Inner projections for two particles on a 3-sphere, with van der Waals repulsion

Two spin-½ fermions on the surface of a 3-sphere in ℝ⁴ have H = −½(∇₁² + ∇₂²) + V, with V = 30/r⁶ along the chord r, for unit radius. E is the lowest level of symmetry ¹S, whose states are functions of r alone.

Bounds are rounded outwards (lower ones down, upper ones up). Gaps come from the printed numbers.

Write the state as f(r) times the free state with orbital momenta 0 and 0. On f, H = K + V, and means ⟨…⟩ have the weight r²(4 − r²)^(1/2) on [0, 2]. Here Krᵏ = ¼k(k + 4) rᵏ − k(k + 1) rᵏ⁻², so Kr = −2/r + (5/4)r and Kr² = −6 + 3r². Its levels are 0, 3, 8, … ⟨Krᵏ⟩ = 0 and ⟨r⟩ = μ = (64/15)/π ≈ 1.358122 give ⟨r⁻¹⟩ = (5/8)μ, ⟨r²⟩ = 2, ⟨r³⟩ = (16/7)μ, ⟨r⁴⟩ = 5, ⟨r⁵⟩ = (128/21)μ, ⟨r⁶⟩ = 14, ⟨r⁷⟩ = (4096/231)μ, ⟨r⁸⟩ = 42, ⟨r⁹⟩ = (163840/3003)μ and ⟨r¹⁰⟩ = 132.

Schwarz's inequality gives V ≥ |g⟩⟨g|/⟨g²/V⟩ for any g. Choosing g = (K − ε)f makes this weaker repulsion solvable: it lifts as many of K's levels above ε as the quadratic form G = ⟨fg⟩ + ⟨g²/V⟩ has negative directions. Try f = 1, with Kf = 0 and 1/V = r⁶/30:
⟨r⁶f²⟩ = ⟨r⁶⟩ = 14.
So G = (7/15)ε² − ε, negative from 0 to 2.143. Hence E ≥ 2.142.

At ε = 2.667, one level must be lifted:
f = 1 − 3.86r + 3.1r²
g = 7.72/r − 21.267 + 5.46962r + 1.0323r²
⟨fg⟩ ≈ −8.84274
⟨g²/V⟩ ≈ 8.84105.
G ≈ −0.00169 < 0, so E ≥ 2.667. Bazley's projection on 1, 2, 4, 8 and 16 of K's eigenfunctions gives 2.142, 2.553, 2.6819, 2.69048 and 2.69065638.

Building f from the first n of 1, r, r², …, with Rayleigh–Ritz in r², r³, r⁴, …, encloses E. Gaps are relative to V's shift of this level, about 2.69.
n | lower | upper | gap | time
2 | 2.28 | 2.87 | 22% | 10 ms
3 | 2.667 | 2.747 | 3.0% | 10 ms
4 | 2.669 | 2.704 | 1.3% | 20 ms
6 | 2.6887 | 2.6919 | 0.12% | 20 ms
8 | 2.69050 | 2.69081 | 0.012% | 30 ms
12 | 2.690651 | 2.690667 | 0.00059% | 60 ms
16 | 2.69065667 | 2.69065701 | 1.3×10⁻⁵% | 0.11 s
24 | 2.69065685694 | 2.69065685754 | 2.2×10⁻⁸% | 0.25 s
So 2.69065685694 ≤ E ≤ 2.69065685754.